Levels of a spiked oscillator, bounded by its classical partition function

In the continuum in three dimensions, H = −∇² + V(r) (ħ = 1, mass ½), with V(r) = r² + 0.1/r^(5/2). Bound the lowest level E for ℓ = 0, 1, 2, 3, 5, 6 and 8, from integrals of the Boltzmann factor e^(−tV). Errors, in brackets, are relative to the kinetic energy.

Bounds are rounded outwards (lower ones down, upper ones up). Errors come from the printed numbers, unless stated otherwise.

Dividing out r^ℓ makes each of these levels a ground state in D = 3 + 2ℓ dimensions. There the classical partition function is Z = cJ/t^(D/2), with J = ∫r^(D−1) e^(−tV) dr and c = 2^(1−D)/Γ(D/2). Golden–Thompson gives e^(−tE) ≤ Z for every t (Symanzik's bound). One can instead bound the kinetic energy by the density's entropy (log-Sobolev), and then use Gibbs' variational principle. That raises the bound to E ≥ (D ln(e/2) − ln Z)/t, which is exact for an oscillator. For comparison, Hardy's inequality gives E ≥ min[V + 0.25(D − 2)²/r²]. From above, ψ = e^(−tV/2) has the energy ⟨V⟩ + 0.25t²⟨V′²⟩, where V′ = 2r − 0.25/r^(7/2). Integrals are enclosed in interval arithmetic, and errors are measured from the middle of a validated node count's interval.

For ℓ = 0, D = 3, c = 1/(2√π) and 3.266 < E < 3.267, with a kinetic energy near 1.40.
- Hardy's inequality gives the minimum of V + 0.25/r², at r ≈ 0.79, so E ≥ 1.2 (148%).
- Symanzik, at t = 1.5: J ≈ 0.1741 and ln Z ≈ −3.622, so E ≥ 2.41 (61%).
- Log-Sobolev, at t = 1: J ≈ 0.3765, so tE is at least about 0.921 + 2.242, and E ≥ 3.16 (7.6%). Numerically, Gibbs' step causes 55% of the unrounded error.
- The trial state, at t = 0.83: ⟨V⟩ ≈ 2.061 and ⟨V′²⟩ ≈ 8.6802, so E ≤ 3.56 (21%).

The log-Sobolev bound in the other sectors:
ℓ | c | t | J | ln Z | lower
1 | 1/(12√π) | 1.01 | 0.608615 | −3.57872 | 5.0623 (0.18%)
2 | 1/(120√π) | 1.006 | 1.573195 | −4.927685 | 7.03345 (0.013%)
3 | 1/(1680√π) | 1.003 | 5.6138028 | −6.2871655 | 9.021775 (0.0019%)
5 | 1/(665280√π) | 1.001 | 141.272230 | −9.03613624 | 13.0122106 (0.00014%)
6 | 1/(17297280√π) | 1.0008 | 920.887595 | −10.41908438 | 15.0098687 (0.000056%)
8 | 1/(17643225600√π) | 1.0005 | 58948.1322 | −13.18631826 | 19.0070183 (0.000012%)

The other two lower bounds, the trial state's upper bound, and the true level with its uncertified kinetic energy:
ℓ | Hardy | Symanzik | trial state | E between | ⟨T⟩
1 | 3.05 (82%) | 3.76 (53%) | 5.106 (1.6%) | 5.06669 and 5.06670 | 2.46
2 | 5.03 (58%) | 5.19 (53%) | 7.0384 (0.13%) | 7.033887 and 7.033888 | 3.48
3 | 7.02 (45%) | 6.65 (53%) | 9.02256 (0.016%) | 9.0218581 and 9.0218582 | 4.49
5 | 11.01 (31%) | 9.57 (53%) | 13.012270 (0.00077%) | 13.01221994 and 13.01221995 | 6.49
6 | 13.00 (27%) | 11.04 (53%) | 15.009894 (0.00028%) | 15.00987286 and 15.00987287 | 7.49
8 | 17.00 (21%) | 13.98 (53%) | 19.0070245 (0.000053%) | 19.00701948 and 19.00701949 | 9.50

Hardy beats Symanzik for ℓ = 3, 5, 6 and 8, but never beats log-Sobolev here.